The fifth electron miniband of a GaAs/AlGaAs superlattice with eight layers in 41 nm

At zero in-plane momentum, an electron's envelope u(z) has H = −(d/dz) p (d/dz) + V, with p = (38.1/m) meV nm² for a relative mass m. These model layers repeat without end:

layer | material | d (nm) | V (meV) | m
1 | Al0.2Ga0.8As | 4 | 165 | 0.084
2 | GaAs | 8 | 0 | 0.067
3 | Al0.2Ga0.8As | 3 | 165 | 0.084
4 | GaAs | 8 | 0 | 0.067
5 | Al0.4Ga0.6As | 2.5 | 330 | 0.1
6 | GaAs | 6 | 0 | 0.067
7 | Al0.4Ga0.6As | 1.5 | 330 | 0.1
8 | GaAs | 8 | 0 | 0.067

Enclose miniband 5 for all Bloch vectors, in meV.

All bounds are rounded outwards (lower ones down, upper ones up). Widths, gaps and percentages come from the printed bounds.

A free (Neumann) cut lets u jump, so it can only lower the levels. A hard (Dirichlet) one forces u = 0, and can only raise them. Neither leaves any dependence on the Bloch vector. Cutting all eight interfaces leaves boxes with levels V + p(jπ/d)², from j = 0 if free and j = 1 if hard. Here p ≈ 453.6, 569, 453.6, 569, 381, 569, 381, 569 and pπ²/d² ≈ 280, 87.7, 497, 87.7, 602, 156, 1671, 87.7. Rounded outwards, the free levels start 0, 0, 0, 0, 87, 87 and the hard ones 88, 88, 88, 156, 351, 351.

Cutting through the middles of layers 1, 3, 5 and 7 leaves four wells.

between layers | lowest free levels ≥ | lowest hard levels ≤
1 and 3 | 31.0, 119.9, 252.5 | 44.6, 178.9, 401.3
3 and 5 | 34.0, 135.3 | 48.2, 194.5
5 and 7 | 51.5, 216.7 | 82.4, 335.3
7 and 1 | 32.7, 130.5 | 49.1, 197.0

Sorted, these put miniband 5 in [119.9, 178.9] and miniband 6 above 130.5, which doesn't separate them.

Each level is certified by a count. A layer's solution with end values u and w gives ⟨H − E⟩ = a(u² + w²) − 2buw, where q = √(|E − V|/p), a = pq cot qd and b = pq/sin qd (hyperbolic if E < V). Adding these forms gives an exact Schur complement, a cyclic matrix in which neighbouring interfaces couple by −b (the last by +b if u is antiperiodic). So the levels below E number Σ ⌊qd/π⌋, over layers with E > V, plus that matrix's negative pivots (Wittrick–Williams).

By Floquet theory the bottom of miniband 5 is the fifth periodic level. At E = 130.7, with p and q unrounded in the later columns:

layer | E − V | q | qd | a | b
1 | −34.3 | 0.2750 | 1.100 | 155.82 | 93.39
2 | 130.7 | 0.4794 | 3.835 | 327.81 | −426.36
3 | −34.3 | 0.2750 | 0.825 | 184.03 | 135.31
4 | 130.7 | 0.4794 | 3.835 | 327.81 | −426.36
5 | −199.3 | 0.7233 | 1.808 | 290.78 | 92.86
6 | 130.7 | 0.4794 | 2.876 | −1004.19 | 1040.54
7 | −199.3 | 0.7233 | 1.085 | 346.62 | 210.26
8 | 130.7 | 0.4794 | 3.835 | 327.81 | −426.36

From the interface before layer 1, the diagonal is 483.63, 483.63, 511.84, 511.84, 618.59, −713.41, −657.57, 674.43 and the corner entry 426.36. These rounded entries have pivots 484, 466, 121, 361, 115, −788, 716, 0.77, of the same signs as the exact ones, so the count is 3 + 1 = 4 and the bottom is above 130.7.

The top of miniband 5 is the fifth antiperiodic level. At E = 132.4:

layer | E − V | q | qd | a | b
1 | −32.6 | 0.2681 | 1.072 | 153.854 | 94.259
2 | 132.4 | 0.4825 | 3.860 | 313.735 | −416.797
3 | −32.6 | 0.2681 | 0.804 | 182.466 | 136.042
4 | 132.4 | 0.4825 | 3.860 | 313.735 | −416.797
5 | −197.6 | 0.7202 | 1.800 | 289.785 | 93.218
6 | 132.4 | 0.4825 | 2.895 | −1090.745 | 1124.728
7 | −197.6 | 0.7202 | 1.080 | 345.879 | 210.586
8 | 132.4 | 0.4825 | 3.860 | 313.735 | −416.797

From the interface before layer 1, the diagonal is 467.589, 467.589, 496.201, 496.201, 603.520, −800.960, −744.866, 659.614 and the corner entry −416.797. These rounded entries have pivots 468, 449, 109, 326, 71.2, −923, 626, −2.0, of the same signs as the exact ones, so the count is 3 + 2 = 5 and the top is below 132.4.

Bisecting on the same count gives the levels for each choice of cut:

cut at | bottom ≥ | top ≤ | excess over the last row's width | time
every interface | 87 | 351 | 1.6×10⁴% | –
every barrier | 119.9 | 178.9 | 3391% | 1.4 s
middle of layer 1 only | 127.0 | 141.6 | 764% | 0.2 s on average
middle of layer 2 only | 67.1 | 133.0 | 3799% | –
middle of layer 3 only | 126.3 | 146.0 | 1066% | –
middle of layer 4 only | 67.8 | 153.2 | 4953% | –
middle of layer 5 only | 129.60 | 133.04 | 104% | –
middle of layer 6 only | 67.6 | 153.4 | 4977% | –
middle of layer 7 only | 128.32 | 132.96 | 175% | –
middle of layer 8 only | 71.1 | 149.9 | 4563% | –
no cut | 130.70 | 132.39 | – | 0.2 s

The free cut in layer 3 loses about 4.4 at the bottom. Adding γu² just after it and subtracting γu² just before it changes nothing in the uncut crystal, but makes the bound 129.00 at γ = −31, 130.70 at γ = −62 and 118.58 at γ = −120 meV nm. These γ are chosen from the uncut crystal's edge state, as about half, once and twice its p(du/dz)/u ≈ −61.6 there.

With no cut, the bottom is also at most 130.71 and the top at least 132.38, so the width lies in [1.67, 1.69]. Miniband 4 ends in [67.18, 67.19], so the gap below lies in [63.51, 63.53]. Miniband 6 starts in [154.68, 154.69], so the gap above lies in [22.29, 22.31].